Handy–Bessis bounds for the potential 1/r + 4r − r⁴ + r⁶ (four dimensions, ℓ = 0)

A particle in four dimensions has H = ½p² + V(r), with V = 1/r + 4r − r⁴ + r⁶ and ħ = m = 1. Its angular momentum is ℓ = 0. Bound the lowest level of this sector, E₀.

Bounds, including derived ones, are rounded outwards (lower ones down, upper ones up). Widths come from the printed numbers.

The reduced radial function u obeys −0.5u″ + Uu = Eu, with U = 0.375r⁻² + r⁻¹ + 4r − r⁴ + r⁶, and vanishes at the origin like r^(3/2). The lowest state has no node, so μₜ = ∫rᵗ Gu dr, with G = r^(3/2), are the moments of a positive measure. For a test function Gh, (H − E)Gh = GR with
  R = −0.5h″ − 1.5r⁻¹h′ + (r⁶ − r⁴ + 4r + r⁻¹ − E)h.
At E = E₀, ∫GRu dr = 0. Taking h = rᵗ gives
  μₜ₊₆ − μₜ₊₄ + 4μₜ₊₁ − Eμₜ + μₜ₋₁ − 0.5t(t + 2)μₜ₋₂ = 0
With μ₀ = 1, in terms of E, μ₁, μ₋₁, μ₂, μ₃, μ₄ and μ₅,
  μ₆ = E − 4μ₁ − μ₋₁ + μ₄
  μ₇ = −1 + Eμ₁ + 1.5μ₋₁ − 4μ₂ + μ₅
  μ₈ = 4 + E − 5μ₁ − μ₋₁ + Eμ₂ − 4μ₃ + μ₄
  μ₉ = −1 + 7.5μ₁ + Eμ₁ + 1.5μ₋₁ − 5μ₂ + Eμ₃ − 4μ₄ + μ₅

Their Hankel matrix must be positive, also when weighted by r⁻¹. For instance,
  μ₄μ₆ − μ₅² = Eμ₄ − 4μ₁μ₄ + μ₄² − μ₄μ₋₁ − μ₅² ≥ 0
  μ₅μ₇ − μ₆² = −E² + 8Eμ₁ − 2Eμ₄ − μ₅ + 2Eμ₋₁ − 16μ₁² + 8μ₁μ₄ + Eμ₁μ₅ − 8μ₁μ₋₁ − 4μ₂μ₅ − μ₄² + 2μ₄μ₋₁ + μ₅² + 1.5μ₅μ₋₁ − μ₋₁² ≥ 0
Where that fails, some h has R > 0, which the integral above forbids at E₀. At E = 6.6,
  h = r² − 4r + 4.05
  h′ = 2r − 4
  h″ = 2
  R = r⁸ − 4r⁷ + 3.05r⁶ + 4r⁵ − 4.05r⁴ + 4r³ − 22.6r² + 43.6r − 34.73 + 10.05r⁻¹
R is positive for r > 0, with minimum 0.074 at r ≈ 0.818. As h > 0 too, the local energy E + R/h exceeds E, and E₀ > 6.6 (Barta).
At E = 7.8,
  h = r⁴ − 5.3r³ + 9r² − 4.04r − 1.473
  h′ = 4r³ − 15.9r² + 18r − 4.04
  h″ = 12r² − 31.8r + 18
  R = r¹⁰ − 5.3r⁹ + 8r⁸ + 1.26r⁷ − 10.473r⁶ + 8.04r⁵ − 27.527r⁴ + 78.34r³ − 103.66r² + 74.37r − 28.5506 + 4.587r⁻¹
R is positive for r > 0, with minimum 0.011 at r ≈ 0.615. Here h changes sign at r ≈ 1.78. Kept only where h < 0, so that hR < 0, the test function is a trial state of energy below E, so E₀ < 7.8.
The table has the best bounds found as more moments are used, each with an exactly checked h. Diagonalization guides the search for E. The interval's width is relative to the first excitation energy in this sector, E₁ − E₀ ≈ 6.63.

moments up to | matrix size | E₀ | width | seconds
r⁶ | 4 | ≥ 3.9 | — | 0.03
r⁸ | 5 | ≥ 6.9 | — | 0.04
r¹⁰ | 6 | [7.0, 7.78] | 0.12 | 0.05
r¹² | 7 | [7.60, 7.73] | 0.020 | 0.06
r¹⁴ | 8 | [7.636, 7.681] | 0.0068 | 0.07
r¹⁶ | 9 | [7.644, 7.6562] | 0.0018 | 0.06
r²⁰ | 11 | [7.65217, 7.65276] | 8.9×10⁻⁵ | 0.1
r²⁴ | 13 | [7.652628, 7.652658] | 4.5×10⁻⁶ | 0.2
r²⁸ | 15 | [7.6526486, 7.6526501] | 2.3×10⁻⁷ | 0.2

With moments up to r¹⁰: without the matrix weighted by r⁻¹, only E₀ ≥ −2.7 is found. Any positive factor may multiply both the measure and the test function, which changes the recursion. With moments up to r¹⁰, and factors scaled to the diagonalized state's size:

factor | E₀ | width
exp(−r) | [7.44, 8.5] | 0.16
exp(−2r) | [7.38, 9.1] | 0.26
exp(−6r) | [7.18, 10.1] | 0.44
exp(−0.5r²) | [7.57, 7.97] | 0.060
exp(−1.3r²) | [7.36, 7.74] | 0.057
exp(−3r²) | [6.4, 9.1] | 0.41

With the factor exp(−1.3r²),
  R = −0.5h″ + (2.6r − 1.5r⁻¹)h′ + (r⁶ − r⁴ − 3.38r² + 4r + 5.2 + r⁻¹ − E)h
  μₜ₊₆ − μₜ₊₄ − 3.38μₜ₊₂ + 4μₜ₊₁ + [2.6(t + 2) − E]μₜ + μₜ₋₁ − 0.5t(t + 2)μₜ₋₂ = 0
At E = 7.62,
  h = r⁶ − 4.6r⁵ + 7.5r⁴ − 6r³ + 2.56r² + 0.1r + 1.47
  h′ = 6r⁵ − 23r⁴ + 30r³ − 18r² + 5.12r + 0.1
  h″ = 30r⁴ − 92r³ + 90r² − 36r + 5.12
  R = r¹² − 4.6r¹¹ + 6.5r¹⁰ − 1.4r⁹ − 8.32r⁸ + 25.648r⁷ − 31.66r⁶ + 2.512r⁵ − 2.8728r⁴ + 65.622r³ − 93.4518r² + 53.458r − 13.6974 + 1.32r⁻¹
R is positive for r > 0, with minimum 0.014 at r ≈ 0.731. Also h > 0, so E₀ > 7.62.
At E = 7.76,
  h = r⁴ − 2r³ + 1.6r² − 1.2r − 1.2
  h′ = 4r³ − 6r² + 3.2r − 1.2
  h″ = 12r² − 12r + 3.2
  R = r¹⁰ − 2r⁹ + 0.6r⁸ + 0.8r⁷ − 6.18r⁶ + 11.96r⁵ − 4.368r⁴ + 0.976r³ − 10.52r² + 11.752r − 4.528 + 0.6r⁻¹
R is positive for r > 0, with minimum 0.0074 at r ≈ 0.786. Here h changes sign at r ≈ 1.71, so E₀ < 7.76.

moments up to | E₀ with this factor | width | seconds
r⁶ | ≥ 6.7 | — | 0.02
r⁸ | [7.24, 8.5] | 0.19 | 0.02
r¹⁰ | [7.36, 7.74] | 0.057 | 0.03
r¹² | [7.632, 7.73] | 0.015 | 0.04
r¹⁴ | [7.643, 7.663] | 0.0030 | 0.05
r¹⁶ | [7.6494, 7.6539] | 6.8×10⁻⁴ | 0.06
r²⁰ | [7.65250, 7.65271] | 3.2×10⁻⁵ | 0.1
r²⁴ | [7.6526468, 7.652656] | 1.4×10⁻⁶ | 0.2
r²⁸ | [7.65264918, 7.65264955] | 5.6×10⁻⁸ | 0.2

Let E* be the lowest level for ℓ = 1. With test functions r^(5/2) exp(−1.3r²) h,
  R = −0.5h″ + (2.6r − 2.5r⁻¹)h′ + (r⁶ − r⁴ − 3.38r² + 4r + 7.8 + r⁻¹ − E)h
  μₜ₊₆ − μₜ₊₄ − 3.38μₜ₊₂ + 4μₜ₊₁ + [2.6(t + 3) − E]μₜ + μₜ₋₁ − 0.5t(t + 4)μₜ₋₂ = 0
  μ₆ = −7.8 + E − 4μ₁ − μ₋₁ + 3.38μ₂ + μ₄
  μ₇ = −1 − 10.4μ₁ + Eμ₁ + 2.5μ₋₁ − 4μ₂ + 3.38μ₃ + μ₅
  μ₈ = −1.8 + E − 5μ₁ − μ₋₁ − 9.62μ₂ + Eμ₂ − 4μ₃ + 4.38μ₄
At E = 9.8,
  h = r⁴ − 5r³ + 7r² − 3r + 4
  h′ = 4r³ − 15r² + 14r − 3
  h″ = 12r² − 30r + 14
  R = r¹⁰ − 5r⁹ + 6r⁸ + 2r⁷ − 6.38r⁶ + 23.9r⁵ − 39.26r⁴ + 10.14r³ − 24.12r² + 73.7r − 53 + 11.5r⁻¹
R is positive for r > 0, with minimum 0.054 at r ≈ 1.14. Also h > 0, so E* > 9.8.
At E = 10.5,
  h = r⁴ + 10r³ − 10r² − 10r − 17
  h′ = 4r³ + 30r² − 20r − 10
  h″ = 12r² + 60r − 20
  R = r¹⁰ + 10r⁹ − 11r⁸ − 20r⁷ − 10.38r⁶ − 19.8r⁵ + 98.5r⁴ + 45.8r³ − 13.54r² − 182r + 95.9 + 8r⁻¹
R is positive for r > 0, with minimum 0.46 at r ≈ 1.47. Here h changes sign at r ≈ 1.78, so E* < 10.5.
Moments up to r²⁸ put E* in [10.19531729, 10.19531768], and E* − E₀ in [2.54266774, 2.54266850].